The monomer–dimer gas on a three-dimensional net with coordination 6 and 8

The infinite net has sites A and B in each cell (r₁,r₂,r₃). The bonds are A–B, A–B(−1,0,0), A–B(0,−1,0), A–B(0,0,−1), A–B(−1,−1,0), A–B(−1,0,−1), B–B(0,0,1) and their translates, where a bare letter means cell 0. Dimers cover bonds, no two sharing a site, with activity z = 1/2. Bound the pressure p = lim (ln Z)/N per site.

Bounds are rounded outwards (lower ones down, upper ones up). Gaps and percentages come from the printed numbers.

By Heilmann–Lieb the matching polynomial's roots are real, with squares x ≤ 4(8 − 1) = 28. So p is the mean of g(x) = ½ ln(1 + (1/2)x), whose derivatives alternate in sign. By Godsil, ⟨xᵏ⟩ counts closed walks of length 2k on the tree of self-avoiding paths.

From A, the paths of 1, 2, … steps number 6, 42, 230, 1410, 7986, and the closed walks of 2, 4, … steps 6, 6² + 6×7 = 78, 6³ + 2×6×42 + 6×7² + 230 = 1244, then 21858 and 406596.
From B, the paths of 1, 2, … steps number 8, 44, 276, 1560, 9228, and the closed walks of 2, 4, … steps 8, 8² + 6×5 + 2×7 = 108, 8³ + 2×8×44 + 6×5² + 2×7² + 276 = 1740, then 30680 and 571508.
With two rings of 3 bonds per cell, the mean first departs from that on the tree of all non-reversing paths at k = 3: 1498 − 6×2/2 = 1492.

For k = 0, 1, …, the moments mₖ = ⟨xᵏ⟩ begin 1, 7, 93, 1492, 26269, 489052, 9450774, 187576900. The means of (28 − x)xᵏ begin 21, 103, 1112, 15507, 246480, 4242682.

A Gauss, Radau or Lobatto rule replaces the spectrum by a few weighted nodes with the same moments up to order K, fixing none, one or both ends of x's range as nodes. The others are the roots of a polynomial that is orthogonal under the weight which vanishes at those ends. The rule integrates a Hermite interpolant of g, whose remainder has one sign, so rules with a node at 0 give lower bounds and the others upper bounds.
K = 1: Lobatto gives (3/4) g(0) + (1/4) g(28), so p ≥ 0.338.
   Gauss gives g(7), so p ≤ 0.753.
K = 2: Radau gives (44/93) g(0) + (49/93) g(93/7), so p ≥ 0.535.
   Radau gives (441/485) g(103/21) + (44/485) g(28) ≈ 0.5633 + 0.1228, so p ≤ 0.687.
K = 3: Lobatto gives 0.4093 g(0) + 0.55455 g(1112/103) + 0.03618 g(28) ≈ 0 + 0.5146 + 0.0490, so p ≥ 0.563.
   Gauss, from the roots of 44x² − 841x + 1795, gives 0.6798 g(2.448) + 0.3202 g(16.67) ≈ 0.272 + 0.358, so p ≤ 0.630.
K = 4: Radau, from the roots of 1795x² − 45127x + 216953, gives 0.31343 g(0) + 0.47704 g(6.476) + 0.20953 g(18.66) ≈ 0 + 0.344 + 0.245, so p ≥ 0.589.
   Radau, from the roots of 12743x² − 211111x + 360677, gives 0.6172 g(1.934) + 0.3675 g(14.63) + 0.01531 g(28) ≈ 0.209 + 0.389 + 0.021, so p ≤ 0.619.
K = 5: Lobatto, from the roots of 360677x² − 8143656x + 33618711, gives 0.2850 g(0) + 0.4551 g(5.438) + 0.25336 g(17.141) + 0.006507 g(28) ≈ 0 + 0.2989 + 0.2861 + 0.0088, so p ≥ 0.593.
   Gauss, from the roots of 67999x³ − 2104199x² + 15762436x − 16101053, gives 0.5001 g(1.209) + 0.3532 g(9.848) + 0.1467 g(19.89) ≈ 0.1182 + 0.3142 + 0.1755, so p ≤ 0.608.

Gaps are relative to the last row's midpoint, p ≈ 0.602.
K | p ≥ | p ≤ | gap/p
6 | 0.5988 | 0.6058 | 1.2%
7 | 0.5999 | 0.6033 | 0.56%
8 | 0.6010 | 0.6028 | 0.30%
9 | 0.60131 | 0.60217 | 0.14%
These rules and 9 exact moments took 1 s. The Mayer series begins 7/4 − 93/16 + 373/12 − 26269/128 ≈ −178.2, with growing terms. Over a range of z, K = 8 gives:
z | p ≥ | p ≤
1/8 | 0.268279 | 0.268292
1/4 | 0.41491 | 0.41513
1/2 | 0.6010 | 0.6028
1 | 0.8208 | 0.8288
2 | 1.065 | 1.090
5 | 1.412 | 1.480

The covered share of the sites is ρ = ⟨zx/(1 + zx)⟩. Its derivatives in x alternate too, and the rules without the top node are Padé approximants. These are the first few.
ρ ≤ 7z/(1 + 7z) ≤ 0.7778
ρ ≥ 49z/(7 + 93z) ≥ 0.4579
ρ ≤ (308z + 1795z²)/(44 + 841z + 1795z²) ≤ 0.6601
ρ ≥ (12565z + 148954z²)/(1795 + 45127z + 216953z²) ≥ 0.5537
ρ ≤ (475993z + 8405486z² + 16101053z³)/(67999 + 2104199z + 15762436z² + 16101053z³) ≤ 0.6153
K = 9 gives 0.5905 ≤ ρ ≤ 0.5955. The Bethe approximation, which ignores rings, gives p ≈ 0.60218, and that lies 0.0017% of p above the upper bound.